Energy bounds for the spin-1 XX–Ising chain with random bonds

An infinite chain has spins Sₙ of length 1 (ħ = 1). A bond of type A adds SˣₙSˣₙ₊₁ + SʸₙSʸₙ₊₁ to H, and one of type B adds 0.25 SᶻₙSᶻₙ₊₁. Each site adds (Sᶻₙ)². Each bond is independently A with probability 1/3. Bound the ground-state energy per site, e.

Bounds are rounded outwards (lower ones down, upper ones up). Gaps come from the printed bounds.

Share each term equally among the windows of three spins that hold it. H is the sum of the windows' operators, so e is at least the mean of their lowest levels.

bonds | frequency | operator | lowest level
AA | 1/9 | 0.5 (Sˣ₁Sˣ₂ + Sʸ₁Sʸ₂) + 0.5 (Sˣ₂Sˣ₃ + Sʸ₂Sʸ₃) + (1/3) (Sᶻ₁)² + (1/3) (Sᶻ₂)² + (1/3) (Sᶻ₃)² | −0.8460
AB | 2/9 | 0.5 (Sˣ₁Sˣ₂ + Sʸ₁Sʸ₂) + 0.125 Sᶻ₂Sᶻ₃ + (1/3) (Sᶻ₁)² + (1/3) (Sᶻ₂)² + (1/3) (Sᶻ₃)² | (2 − √22)/6 ≈ −0.4484
BA | 2/9 | 0.125 Sᶻ₁Sᶻ₂ + 0.5 (Sˣ₂Sˣ₃ + Sʸ₂Sʸ₃) + (1/3) (Sᶻ₁)² + (1/3) (Sᶻ₂)² + (1/3) (Sᶻ₃)² | (2 − √22)/6 ≈ −0.4484
BB | 4/9 | 0.125 Sᶻ₁Sᶻ₂ + 0.125 Sᶻ₂Sᶻ₃ + (1/3) (Sᶻ₁)² + (1/3) (Sᶻ₂)² + (1/3) (Sᶻ₃)² | 0

So e ≥ −0.2933.

From above, cut the chain into blocks in symmetrized ground states, so that cut bonds average to zero. For example, open blocks have ground energies −0.732 for A, 0.000 for B, −2.107 for AAA, −1.414 for AAB, −1.465 for ABA, −0.732 for ABB, −0.732 for BAB and 0.000 for BBB. Cuts chosen from left to right, each after seeing the bonds of the longest allowed block and the next bond, give e ≤ −0.183 for blocks of up to 2 spins, −0.2332 for 4, −0.2383 for 6 and −0.2388 for 8.

In the optimized lower bounds below, each window may pass to the next any operator on their common spins, which can beat the shares printed above. A gap is the distance to −0.2388, as a fraction of that bound's depth below the infinite-temperature energy of 2/3.

spins | words | equal shares | gap | optimized | gap | time
3 | 4 | −0.2933 | 6.0% | −0.254 | 1.7% | 0.3 s
4 | 8 | −0.278 | 4.3% | −0.2416 | 0.31% | 2 s

Hence −0.2416 ≤ e ≤ −0.2388. The lower bound comes from the optimized windows of four spins in this table, by a separate certificate that is not printed. As an uncertified estimate, a matrix-product state on a typical sample of 1500 bonds has −0.240 per site.